A rotor, row by row in Fourier space

(a) A particle on a ring has H = (p − 1/3)² + V on 2π-periodic functions, with p = −i d/dθ and V = −cos θ + (1/2) cos 2θ. Enclose its lowest energy E₀.
(b) As in (a), with V = −4 cos θ + (1/2) cos 2θ.
(c) As in (a), with V = −6 cos θ + (1/2) cos 2θ.

Bounds are rounded outwards (lower ones down, upper ones up). Gaps and percentages come from the rounded numbers as printed.

(a) On e^(inθ), H has the diagonal dₙ = (n − 1/3)², with −1/2 at distance 1 and 1/4 at distance 2. For weights wₙ > 0, 2|ab| ≤ ta² + b²/t with t = wₘ/wₙ on each link shows that H ≥ E if (dₙ − E)wₙ ≥ Σ|Hₙₘ|wₘ, summed over m ≠ n, in every row. Start from w = 1 and raise the weights to the least integers that work.

For E = −7/12 the weights are 3, 8, 6, 2 at n = −1, …, 2:
  n = −1: (85/36)·3 = 85/12 ≥ (1/2)(1 + 8) + (1/4)(1 + 6) = 25/4
  n = 0: (25/36)·8 = 50/9 ≥ (1/2)(3 + 6) + (1/4)(1 + 2) = 21/4
  n = 1: (37/36)·6 = 37/6 ≥ (1/2)(8 + 2) + (1/4)(3 + 1) = 6
  n = 2: (121/36)·2 = 121/18 ≥ (1/2)(6 + 1) + (1/4)(8 + 1) = 23/4
Further out w = 1, the left side is at least 217/36 and the right at most 17/4. So E₀ ≥ −7/12 > −0.5834.

For E = −1/2 the weights are 3, 13, 39, 29, 8, 2 at n = −2, …, 3:
  n = −2: (107/18)·3 = 107/6 ≥ (1/2)(1 + 13) + (1/4)(1 + 39) = 17
  n = −1: (41/18)·13 = 533/18 ≥ (1/2)(3 + 39) + (1/4)(1 + 29) = 57/2
  n = 0: (11/18)·39 = 143/6 ≥ (1/2)(13 + 29) + (1/4)(3 + 8) = 95/4
  n = 1: (17/18)·29 = 493/18 ≥ (1/2)(39 + 8) + (1/4)(13 + 2) = 109/4
  n = 2: (59/18)·8 = 236/9 ≥ (1/2)(29 + 2) + (1/4)(39 + 1) = 51/2
  n = 3: (137/18)·2 = 137/9 ≥ (1/2)(8 + 1) + (1/4)(29 + 1) = 12
Further out w = 1, the left side is at least 209/18 and the right at most 11/2. So E₀ ≥ −1/2 = −0.5.

The amplitudes −1, 4, 25, 16, 1, −1 from n = −2 give E₀ ≤ [49/9 + 256/9 + 625/9 + 1024/9 + 25/9 + 64/9 − (−4 + 100 + 400 + 16 − 1) + (1/2)(−25 + 64 + 25 − 16)]/(1 + 16 + 625 + 256 + 1 + 1) = −13/45 < −0.2888.

So −0.5000 ≤ E₀ ≤ −0.2888, a gap of 46% of the zero-point energy (0.457). Numerically (uncertified) E₀ ≈ −0.29271. On the same scale the lower bounds −0.5834 and −0.5000 miss it by 64% and 45%, and the upper by 0.86%. Weights ignore the links' signs, and so can't pass about −0.4848, the numerical level with every link made negative.

(b) On e^(inθ), H has the diagonal dₙ = (n − 1/3)², with −2 at distance 1 and 1/4 at distance 2.

For E = −3 the weights are 3, 9, 15, 13, 6, 2 at n = −2, …, 3:
  n = −2: (76/9)·3 = 76/3 ≥ 2(1 + 9) + (1/4)(1 + 15) = 24
  n = −1: (43/9)·9 = 43 ≥ 2(3 + 15) + (1/4)(1 + 13) = 79/2
  n = 0: (28/9)·15 = 140/3 ≥ 2(9 + 13) + (1/4)(3 + 6) = 185/4
  n = 1: (31/9)·13 = 403/9 ≥ 2(15 + 6) + (1/4)(9 + 2) = 179/4
  n = 2: (52/9)·6 = 104/3 ≥ 2(13 + 2) + (1/4)(15 + 1) = 34
  n = 3: (91/9)·2 = 182/9 ≥ 2(6 + 1) + (1/4)(13 + 1) = 35/2
Further out w = 1, the left side is at least 127/9 and the right at most 21/2. So E₀ ≥ −3.

For E = −35/12 the weights are 3, 12, 38, 68, 60, 27, 8, 2 at n = −3, …, 4:
  n = −3: (505/36)·3 = 505/12 ≥ 2(1 + 12) + (1/4)(1 + 38) = 143/4
  n = −2: (301/36)·12 = 301/3 ≥ 2(3 + 38) + (1/4)(1 + 68) = 397/4
  n = −1: (169/36)·38 = 3211/18 ≥ 2(12 + 68) + (1/4)(3 + 60) = 703/4
  n = 0: (109/36)·68 = 1853/9 ≥ 2(38 + 60) + (1/4)(12 + 27) = 823/4
  n = 1: (121/36)·60 = 605/3 ≥ 2(68 + 27) + (1/4)(38 + 8) = 403/2
  n = 2: (205/36)·27 = 615/4 ≥ 2(60 + 8) + (1/4)(68 + 2) = 307/2
  n = 3: (361/36)·8 = 722/9 ≥ 2(27 + 2) + (1/4)(60 + 1) = 293/4
  n = 4: (589/36)·2 = 589/18 ≥ 2(8 + 1) + (1/4)(27 + 1) = 25
Further out w = 1, the left side is at least 781/36 and the right at most 45/4. So E₀ ≥ −35/12 > −2.9167.

The amplitudes 1, 5, 11, 9, 3 from n = −2 give E₀ ≤ [49/9 + 400/9 + 121/9 + 36 + 25 − 4(5 + 55 + 99 + 27) + (1/2)(11 + 45 + 33)]/(1 + 25 + 121 + 81 + 9) = −3451/1422 < −2.4268.

So −2.9167 ≤ E₀ ≤ −2.4268, a gap of 46% of the zero-point energy (1.06). Numerically (uncertified) E₀ ≈ −2.43538. On the same scale the lower bounds −3.0000 and −2.9167 miss it by 53% and 45%, and the upper by 0.81%. Weights ignore the links' signs, and so can't pass about −2.8958, the numerical level with every link made negative.

(c) On e^(inθ), H has the diagonal dₙ = (n − 1/3)², with −3 at distance 1 and 1/4 at distance 2.

For E = −19/4 the weights are 2, 5, 12, 19, 17, 9, 3 at n = −3, …, 3:
  n = −3: (571/36)·2 = 571/18 ≥ 3(1 + 5) + (1/4)(1 + 12) = 85/4
  n = −2: (367/36)·5 = 1835/36 ≥ 3(2 + 12) + (1/4)(1 + 19) = 47
  n = −1: (235/36)·12 = 235/3 ≥ 3(5 + 19) + (1/4)(2 + 17) = 307/4
  n = 0: (175/36)·19 = 3325/36 ≥ 3(12 + 17) + (1/4)(5 + 9) = 181/2
  n = 1: (187/36)·17 = 3179/36 ≥ 3(19 + 9) + (1/4)(12 + 3) = 351/4
  n = 2: (271/36)·9 = 271/4 ≥ 3(17 + 3) + (1/4)(19 + 1) = 65
  n = 3: (427/36)·3 = 427/12 ≥ 3(9 + 1) + (1/4)(17 + 1) = 69/2
Further out w = 1, the left side is at least 655/36 and the right at most 29/2. So E₀ ≥ −19/4 = −4.75.

For E = −14/3 the weights are 2, 7, 19, 30, 27, 14, 5, 2 at n = −3, …, 4:
  n = −3: (142/9)·2 = 284/9 ≥ 3(1 + 7) + (1/4)(1 + 19) = 29
  n = −2: (91/9)·7 = 637/9 ≥ 3(2 + 19) + (1/4)(1 + 30) = 283/4
  n = −1: (58/9)·19 = 1102/9 ≥ 3(7 + 30) + (1/4)(2 + 27) = 473/4
  n = 0: (43/9)·30 = 430/3 ≥ 3(19 + 27) + (1/4)(7 + 14) = 573/4
  n = 1: (46/9)·27 = 138 ≥ 3(30 + 14) + (1/4)(19 + 5) = 138
  n = 2: (67/9)·14 = 938/9 ≥ 3(27 + 5) + (1/4)(30 + 2) = 104
  n = 3: (106/9)·5 = 530/9 ≥ 3(14 + 2) + (1/4)(27 + 1) = 55
  n = 4: (163/9)·2 = 326/9 ≥ 3(5 + 1) + (1/4)(14 + 1) = 87/4
Further out w = 1, the left side is at least 211/9 and the right at most 11. So E₀ ≥ −14/3 > −4.67.

The amplitudes 2, 6, 11, 10, 4, 1 from n = −2 give E₀ ≤ [196/9 + 64 + 121/9 + 400/9 + 400/9 + 64/9 − 6(12 + 66 + 110 + 40 + 4) + (1/2)(22 + 60 + 44 + 10)]/(4 + 36 + 121 + 100 + 16 + 1) = −10159/2502 < −4.06.

So −4.67 ≤ E₀ ≤ −4.06, a gap of 43% of the zero-point energy (1.43). Numerically (uncertified) E₀ ≈ −4.074. On the same scale the lower bounds −4.75 and −4.67 miss it by 47% and 42%, and the upper by 0.98%. Weights ignore the links' signs, and so can't pass about −4.61, the numerical level with every link made negative.